A lower bound from overlapping impurity models for an acyclic C₁₃H₁₅ non-Kekulé triradical in the Hubbard model

The molecule is C₁₃H₁₅, with the SMILES [CH2]C(=C)C([CH2])=CC=CC([CH2])=CC=C. Its 13 carbons, numbered in that order, have one π orbital each, and the 12 bonds are 1–2–3, 4–5, 6–7–8–9–10, 11–12–13, 2–4, 4–6 and 9–11. The Hamiltonian is H = −t Σ hᵢⱼ + U Σ nᵢ↑nᵢ↓, where hᵢⱼ = Σσ (c†ᵢσ cⱼσ + h.c.) hops along a bond. Here t = 1 and U = 1, so energies are in units of t.

We bound E₀, the lowest energy of this finite lattice model with 13 π electrons, by writing H as small impurity models plus free electrons.

Bounds are rounded outwards (lower ones down, upper ones up). Gaps and their percentages come from the printed numbers.

The Hückel levels are ±2.113, ±1.944, ±1.414, ±1.106, ±0.730 and 0 (three times), so 13 free electrons leave an open shell, with three in the three orbitals at 0. The best determinant found gives −11.720 and a matrix-product state of bond dimension 320 gives E₀ ≤ −11.920. The difference, 0.200, serves as the correlation energy.

Let P be the spin-summed density matrix of free electrons at a temperature τ. For τ = 0.2, the best of seven tried for single atoms, the chemical potential is 0.00 and the occupations, each rounded from its full value, are over 1.99 (×3), 1.99, 1.95, 1.00 (×3), 0.05, 0.01 and under 0.01 (×3). In P, atom i is tied to just one other orbital, its bath fᵢ ∝ Σ Pᵢⱼcⱼ over j ≠ i. Since n↑n↓ = 0.5(n − 1)² + 0.5(n − 1), we take from H, for each atom, the two-orbital piece 0.5(nᵢ − 1)² − vΣσ(c†ᵢσfᵢσ + h.c.), with fᵢ normalized. What remains has no interaction, and the lowest energies of all the parts add up to a lower bound, although the fᵢ overlap. A piece's lowest energy is 0.25 − √(0.0625 + 4v²). Below, fᵢ is row i of 100P, rounded and without its smallest entries, for the first of the equivalent atoms; v is tuned; and the slack is the piece's mean in the symmetry-averaged trial state less its bound.

atoms | fᵢ ∝ | v | energy ≥ | slack
1, 3 | 66c₂ − 19c₅ − 11c₆ + 6c₈ − 3c₁₀ | 0.12 | −0.0966 | 0.074
2 | 66c₁ + 66c₃ + 35c₄ − 5c₇ | 1.02 | −1.8053 | 0.024
4 | 74c₅ + 52c₆ + 35c₂ − 15c₈ + 7c₁₀ + 4c₁₁ − 3c₁₃ | 0.64 | −1.0542 | 0.018
5 | 74c₄ − 22c₇ − 19c₁ − 19c₃ + 7c₉ − 3c₁₂ | 0.16 | −0.1561 | 0.065
6 | 64c₇ + 52c₄ − 13c₉ − 11c₁ − 11c₃ + 5c₁₂ | 0.19 | −0.2049 | 0.081
7 | 67c₈ + 64c₆ − 22c₅ − 19c₁₀ − 12c₁₁ + 7c₁₃ − 5c₂ | 0.52 | −0.8197 | 0.016
8 | 67c₇ + 48c₉ − 15c₄ − 9c₁₂ + 6c₁ + 6c₃ | 0.19 | −0.2049 | 0.081
9 | 67c₁₀ + 51c₁₁ + 48c₈ − 17c₁₃ − 13c₆ + 7c₅ | 0.67 | −1.1132 | 0.017
10 | 67c₉ − 19c₇ − 17c₁₂ + 7c₄ − 3c₁ − 3c₃ | 0.14 | −0.1254 | 0.078
11 | 60c₁₂ + 51c₉ − 12c₇ + 4c₄ | 0.16 | −0.1561 | 0.089
12 | 77c₁₃ + 60c₁₁ − 17c₁₀ − 9c₈ + 5c₆ − 3c₅ | 0.74 | −1.2510 | 0.015
13 | 77c₁₂ − 17c₉ + 7c₇ − 3c₄ | 0.16 | −0.1561 | 0.074

The 13 pieces add up to at least −7.2401. H's one-body matrix less theirs has eigenvalues e = ±1.1874, ±0.9016, ±0.4411, ±0.1997, ±0.0015 and 0 (three times), and the remainder is Σ e(n − 1) over those orbitals. With 13 electrons Σ e(n − 1) is at least −5.463, so E₀ ≥ −5.463 − 7.2401 = −12.7031. The 13 pieces' slacks add up to 0.706, which is 90% of the 0.7831 between this and the upper bound.

With P unrounded, τ sets how far the baths reach. A piece can also be a bond with its baths (orthogonalized to it and each other), any one-body terms and tuned shares of U. Each bound is found and verified in about 0.4 s for atoms and 2.2 s for bonds, and gaps are shares of the correlation energy.

τ | neighbours' share of Σ Pᵢⱼ², i ≠ j | E₀ ≥ from 13 atoms | gap | E₀ ≥ from 12 bonds | gap
0.1 | 92% | −12.701 | 391% | −12.186 | 133%
0.2 | 93% | −12.698 | 389% | −12.177 | 129%
0.3 | 95% | −12.710 | 395% | −12.165 | 123%
0.5 | 97% | −12.790 | 435% | −12.172 | 126%
0.7 | 99% | −12.868 | 474% | −12.191 | 136%
1 | 99.5% | −12.943 | 512% | −12.221 | 151%
2 | >99.9% | −13.026 | 553% | −12.260 | 170%

At τ = 0.3, the 14 connected triples with their baths (up to six orbitals, 53 s) give E₀ ≥ −11.989, a gap of 35%. Without baths, the bounds and gaps are −14.615 (1348%) for atoms, −13.750 (915%) for bonds, −12.899 (490%) for triples and −12.241 (161%) for connected sets of four. At best, −11.989 ≤ E₀ ≤ −11.920. At other U, the best of those temperatures give:

U | best determinant | E₀ ≤ | τ | E₀ ≥ from atoms | gap | τ | E₀ ≥ from bonds | gap
0.5 | −13.150 | −13.202 | 0.1 | −13.623 | 810% | 0.2 | −13.318 | 223%
2 | −9.077 | −9.734 | 0.3 | −11.111 | 210% | 0.7 | −10.153 | 64%
4 | −5.566 | −6.707 | 1 | −8.599 | 166% | 1 | −7.219 | 45%
8 | −2.945 | −3.855 | 2 | −5.470 | 177% | 2 | −4.261 | 45%